Lower bounds from smaller clusters, for charges (+4, −1, −1, −1) of masses (3, 1.5, 1, 1)

Four point charges move in continuous three-dimensional space, with H = Σ pᵢ²/2mᵢ + Σᵢ<ⱼ qᵢqⱼ/rᵢⱼ and ħ = 1. Particles 1 to 4 have charges +4, −1, −1, −1 and masses 3, 1.5, 1, 1. E is the bottom of the spectrum, at zero total momentum, with identical particles symmetric in space. Labels such as 12 name groups of particles. Bound E by splitting H.

Bounds are rounded outwards (lower ones down, upper ones up). Gaps, and percentages of them, come from the printed numbers.

If H is split into pieces, E is at least the sum of their ground energies. An attraction −g/r with kinetic energy νk²/2, where the momentum k is conjugate to the separation, has the ground energy −g²/(2ν). An isolated pair has ν = 1/mᵢ + 1/mⱼ:
attracting pairs | g | ν | energy alone
12 | 4 | 1 | −8
13, 14 | 4 | 4/3 | −6

Drop the repulsions (23, 24, 34) and divide each particle's kinetic energy equally among its attractions. Rounded down, the pairs get ν₁₂ = 7/9; ν₁₃ = ν₁₄ = 10/9, so E ≥ −½[16/(7/9) + 2 × 16/(10/9)] ≥ −24.686. Better, particle 1 gives all to 12. Then ν₁₂ = ν₁₃ = ν₁₄ = 1, and E ≥ −½[3 × 16/1] = −24.000.

At zero total momentum p₁ can be eliminated, and any combination Σcₙpₙ with cⱼ − cᵢ = 1 (and c₁ = 0) is conjugate to the separation of i and j. A semidefinite program picks
k₁₂ = p₂ + 0.186p₃ + 0.186p₄, ν₁₂ = 0.97
k₁₃ = 0.107p₂ + p₃ + 0.117p₄, ν₁₃ = 1.281
k₁₄ = 0.107p₂ + 0.117p₃ + p₄, ν₁₄ = 1.281
To three decimals, Σνk² is 0.999p₂² + 1.332p₃² + 1.332p₄² + 0.667p₂·p₃ + 0.667p₂·p₄ + 0.667p₃·p₄, and twice the kinetic energy is p₂² + 1.333p₃² + 1.333p₄² + 0.667p₂·p₃ + 0.667p₂·p₄ + 0.667p₃·p₄. Unrounded, the latter minus the former is positive semidefinite. So E ≥ −½[16/0.97 + 2 × 16/1.281] ≥ −20.738.

A triple can also keep part of a repulsion. Each takes a positive part of the kinetic form, which fixes its three ν (rounded here, with their shares of the isolated values; the rest of each is spent in triples that lack that pair). Its energy is at least inf (hφ)/φ for its Hamiltonian h and any φ > 0 (Barta). Here log φ is a polynomial of 255 terms in compactified distances, and Bernstein expansions verify the infimum. With optimized shares:
123 (and likewise 124): potential −2/r₁₂ − 2.04/r₁₃ + 1/r₂₃, with ν₁₂ = 0.4979 (50%), ν₁₃ = 0.6504 (49%), ν₂₃ = 0.6970 (42%). Its pair 12 alone would have −4.017, and the triple is above −5.3321.
134: potential −1.96/r₁₃ − 1.96/r₁₄ + 1/r₃₄, with ν₁₃ = 0.6735 (51%), ν₁₄ = 0.6735 (51%), ν₃₄ = 0.8970 (45%). Its pair 13 alone would have −2.852, and the triple is above −4.1179.
So E ≥ −2 × 5.3321 − 4.1179 ≥ −14.783.

From above, 200 correlated Gaussians give E ≤ −14.652, in ball arithmetic. Relative to that energy:
pieces | E ≥ | gap | seconds
pairs, equal shares | −24.686 | 68% | –
pairs, tuned shares | −24.000 | 64% | –
pairs, mixed momenta | −20.738 | 42% | 0.02
triples | −14.783 | 0.89% | 31
Thus −14.783 ≤ E ≤ −14.652, from the row for triples. Triples close 98% of the gap that pairs leave.

The rest is uncertified. The triples' own trial energies add up to −14.747, so up to about 27% of their gap comes from bounding them, and the rest from the splitting. With the repulsions dropped, the best triples would give about −20.6. In the Gaussian state the repulsion is 3.62 (23, 24) and 1.48 (34), or 84% of the pairs' gap of 6.086. Each triple's mean in that state exceeds its bound. The last column is the loss, relative to |E|, of the best splitting without that triple and its copies.
triple | mean | excess, over all copies | loss without it
123 (×2) | −5.2871 | 0.0900 | 27%
134 | −4.0778 | 0.0401 | 11%

The relaxations' optimal ⟨1/r⟩, beside the Gaussian state's:
pairs | coupling | pairs' optimum | triples' optimum | Gaussians
12 | −4 | 4.12 | 3.7 | 3.69
13, 14 | −4 | 3.12 | 2.5 | 2.46
23, 24 | +1 | dropped | 1.8 | 1.81
34 | +1 | dropped | 1.4 | 1.48